Ising three-leg ladder, with J₁, J₂, J₃, J₄, J₅ and h

Each cell of an infinite three-leg ladder has spins a, b and c, each ±1. A prime marks a spin of the previous cell. The energy is the sum over cells of w = J₁(ab + bc) + J₂(aa′ + cc′) + J₃bb′ + J₄(ba′ + cb′) + J₅(aba′b′ + bcb′c′) − h(a + b + c). Bound the least energy per cell, E₀, over all sequences, for (J₁, J₂, J₃, J₄, J₅, h) = (4, 1, 1, 3, 2, 2), (2, 3, 3, 2, −2, 3) and (−2, −4, 3, 2, 2, 12).

A sequence is a walk v → v′ on 8 states, the last cell, and w(x) is the cost of appending x. For any function u, u(v′) − u(v) telescopes, so E₀ ≥ min [w + u(v′) − u(v)] over all steps. Any cycle's mean cost is an upper bound, and the best u reaches the minimum mean cycle.

For (4, 1, 1, 3, 2, 2), no step is cheaper than appending +−+ to +−−, so E₀ ≥ −8 + 1 − 6 − 2 = −15. Let fₖ(v) = min [w + fₖ₋₁(v′)], with f₀ = 0, be the least cost of k steps from v.

v | w(+++) | w(++−) | w(+−+) | w(+−−) | w(−++) | w(−+−) | w(−−+) | w(−−−) | f₁ | f₂ | f₃ | f₄
+++ | 15 | −1 | −13 | −5 | 5 | −11 | 1 | 9 | −13 | −22 | −31 | −40
++− | 9 | 5 | −11 | −7 | −1 | −5 | 3 | 7 | −11 | −22 | −31 | −40
+−+ | −1 | 3 | −9 | 3 | −3 | 1 | −3 | 9 | −9 | −18 | −27 | −38
+−− | 1 | 1 | −15 | 9 | −1 | −1 | −9 | 15 | −15 | −24 | −33 | −44
−++ | 3 | −13 | −5 | 3 | 5 | −11 | 5 | 13 | −13 | −24 | −35 | −44
−+− | −3 | −7 | −3 | 1 | −1 | −5 | 7 | 11 | −7 | −18 | −29 | −38
−−+ | −5 | −1 | −9 | 3 | −11 | −7 | 9 | 21 | −11 | −24 | −35 | −46
−−− | −3 | −3 | −15 | 9 | −9 | −9 | 3 | 27 | −15 | −24 | −33 | −44

Cutting the walk into free pieces of k steps gives E₀ ≥ min fₖ/k = −15, −12, −35/3, −23/2. Karp's algorithm finds the cycle (++− +−− −−+ −++), which gives E₀ ≤ −10, leaving gaps of 14%, 5.4%, 4.5%, 4.1%. Gaps are relative to the full range of the energy per cell, from the minimum to the maximum mean cycle, 37. Take u = min [fₖ + 10k] over k = 0 to 4. Then no excess Δ = w + u(v′) − u(v) + 10 is negative:

v | u | Δ(+++) | Δ(++−) | Δ(+−+) | Δ(+−−) | Δ(−++) | Δ(−+−) | Δ(−−+) | Δ(−−−)
+++ | −3 | 25 | 10 | 0 | 3 | 13 | 2 | 8 | 17
++− | −2 | 18 | 15 | 1 | 0 | 6 | 7 | 9 | 14
+−+ | 0 | 6 | 11 | 1 | 8 | 2 | 11 | 1 | 14
+−− | −5 | 13 | 14 | 0 | 19 | 9 | 14 | 0 | 25
−++ | −5 | 15 | 0 | 10 | 13 | 15 | 4 | 14 | 23
−+− | 0 | 4 | 1 | 7 | 6 | 4 | 5 | 11 | 16
−−+ | −6 | 8 | 13 | 7 | 14 | 0 | 9 | 19 | 32
−−− | −5 | 9 | 10 | 0 | 19 | 1 | 6 | 12 | 37

Δ vanishes along −++ → ++− → +−− → −−+ → −++, which repeats (++− +−− −−+ −++), so E₀ = −2J₄ − 2J₅ = −10. No other cycle ties. A cheapest fault, …(++− +−− −−+ −++) ++− +−− +−+ −−+ −++ (++− +−− −−+ −++)…, pays 1 on +−+ → −−+. Now vary h ≥ 0 alone. As E₀ is concave, certificates at the crossings and limits (not shown) prove the whole table.

a ground state | E₀ | range
(++− +−− −−+ −++) | −10 | 0 ≤ h ≤ 3
(+−+) | −7 − h | 3 ≤ h ≤ 4
(+++ +−+) | −3 − 2h | 4 ≤ h ≤ 24
(+++) | 21 − 3h | h ≥ 24

For (2, 3, 3, 2, −2, 3), no step is cheaper than appending +++ to −−−, so E₀ ≥ 4 − 6 − 3 − 4 − 4 − 9 = −22.

v | w(+++) | w(++−) | w(+−+) | w(+−−) | w(−++) | w(−+−) | w(−−+) | w(−−−) | f₁ | f₂ | f₃ | f₄
+++ | 4 | 0 | 0 | −4 | 4 | 0 | 0 | −4 | −4 | −26 | −30 | −52
++− | 2 | 2 | −10 | 6 | 2 | 2 | −10 | 6 | −10 | −26 | −36 | −52
+−+ | 2 | −2 | −6 | 6 | −6 | −10 | 2 | 14 | −10 | −26 | −36 | −52
+−− | −8 | 8 | −8 | 8 | −16 | 0 | 0 | 16 | −16 | −26 | −42 | −52
−++ | −2 | −6 | −6 | −10 | 2 | −2 | 14 | 10 | −10 | −26 | −36 | −52
−+− | −4 | −4 | −16 | 0 | 0 | 0 | 4 | 20 | −16 | −26 | −42 | −52
−−+ | −12 | −16 | −4 | 8 | 0 | −4 | 8 | 20 | −16 | −26 | −42 | −52
−−− | −22 | −6 | −6 | 10 | −10 | 6 | 6 | 22 | −22 | −26 | −48 | −52

So E₀ ≥ min fₖ/k = −22, −13, −16, −13. Karp's algorithm finds the cycle (+++ −−−), which gives E₀ ≤ −13, leaving gaps of 26%, 0, 8.6%, 0. Gaps are relative to the full range, 35. Take u = min [fₖ + 13k] over k = 0 to 4. Then no excess Δ = w + u(v′) − u(v) + 13 is negative:

v | u | Δ(+++) | Δ(++−) | Δ(+−+) | Δ(+−−) | Δ(−++) | Δ(−+−) | Δ(−−+) | Δ(−−−)
+++ | 0 | 17 | 13 | 13 | 6 | 17 | 10 | 10 | 0
++− | 0 | 15 | 15 | 3 | 16 | 15 | 12 | 0 | 10
+−+ | 0 | 15 | 11 | 7 | 16 | 7 | 0 | 12 | 18
+−− | −3 | 8 | 24 | 8 | 21 | 0 | 13 | 13 | 23
−++ | 0 | 11 | 7 | 7 | 0 | 15 | 8 | 24 | 14
−+− | −3 | 12 | 12 | 0 | 13 | 16 | 13 | 17 | 27
−−+ | −3 | 4 | 0 | 12 | 21 | 16 | 9 | 21 | 27
−−− | −9 | 0 | 16 | 16 | 29 | 12 | 25 | 25 | 35

Δ vanishes along −−− → +++ → −−−, which repeats (+++ −−−), so E₀ = 2J₁ − 2J₂ − J₃ − 2J₄ + 2J₅ = −13. The only other such cycles, (++− −−+), (+−+ −+−) and (+−− −++), share no state with it or each other, so there is no residual entropy. Now vary h ≥ 0 alone.

a ground state | E₀ | range
(+++ −−−) | −13 | 0 ≤ h ≤ 26/3
(+++) | 13 − 3h | h ≥ 26/3

For (−2, −4, 3, 2, 2, 12), no step is cheaper than appending +++ to +−+, so E₀ ≥ −4 − 8 − 3 − 4 − 36 = −55.

v | w(+++) | w(++−) | w(+−+) | w(+−−) | w(−++) | w(−+−) | w(−−+) | w(−−−) | f₁ | f₂ | f₃ | f₄
+++ | −37 | −9 | −23 | 5 | −5 | 23 | 9 | 37 | −37 | −78 | −115 | −156
++− | −33 | −13 | −11 | −7 | −1 | 19 | 21 | 25 | −33 | −70 | −111 | −148
+−+ | −55 | −11 | −13 | 15 | −15 | 29 | 11 | 39 | −55 | −92 | −133 | −170
+−− | −43 | −23 | −9 | 11 | −3 | 17 | 15 | 35 | −43 | −80 | −121 | −158
−++ | −37 | −9 | −7 | 21 | −13 | 15 | 1 | 29 | −37 | −74 | −115 | −152
−+− | −33 | −13 | 5 | 9 | −9 | 11 | 13 | 17 | −33 | −70 | −111 | −148
−−+ | −47 | −3 | −5 | 23 | −31 | 13 | 11 | 39 | −47 | −84 | −125 | −162
−−− | −35 | −15 | −1 | 19 | −19 | 1 | 15 | 35 | −35 | −72 | −113 | −150

So E₀ ≥ min fₖ/k = −55, −46, −133/3, −85/2. Karp's algorithm finds the cycle (+++ +−+), which gives E₀ ≤ −39, leaving gaps of 22%, 9.5%, 7.2%, 4.7%. Gaps are relative to the full range, 74. Take u = min [fₖ + 39k] over k = 0 to 4. Then no excess Δ = w + u(v′) − u(v) + 39 is negative:

v | u | Δ(+++) | Δ(++−) | Δ(+−+) | Δ(+−−) | Δ(−++) | Δ(−+−) | Δ(−−+) | Δ(−−−)
+++ | 0 | 2 | 30 | 0 | 40 | 34 | 62 | 40 | 76
++− | 0 | 6 | 26 | 12 | 28 | 38 | 58 | 52 | 64
+−+ | −16 | 0 | 44 | 26 | 66 | 40 | 84 | 58 | 94
+−− | −4 | 0 | 20 | 18 | 50 | 40 | 60 | 50 | 78
−++ | 0 | 2 | 30 | 16 | 56 | 26 | 54 | 32 | 68
−+− | 0 | 6 | 26 | 28 | 44 | 30 | 50 | 44 | 56
−−+ | −8 | 0 | 44 | 26 | 66 | 16 | 60 | 50 | 86
−−− | 0 | 4 | 24 | 22 | 54 | 20 | 40 | 46 | 74

Δ vanishes along +−+ → +++ → +−+, which repeats (+++ +−+), so E₀ = 2J₂ − J₃ − 2J₅ − 2h = −39. No other cycle ties. A cheapest fault, …(+++ +−+) +++ +++ +−+ (+++ +−+)…, pays 2 on +++ → +++. Now vary h ≥ 0 alone.

a ground state | E₀ | range
(+++ +−+) | −15 − 2h | 0 ≤ h ≤ 14
(+++) | −1 − 3h | h ≥ 14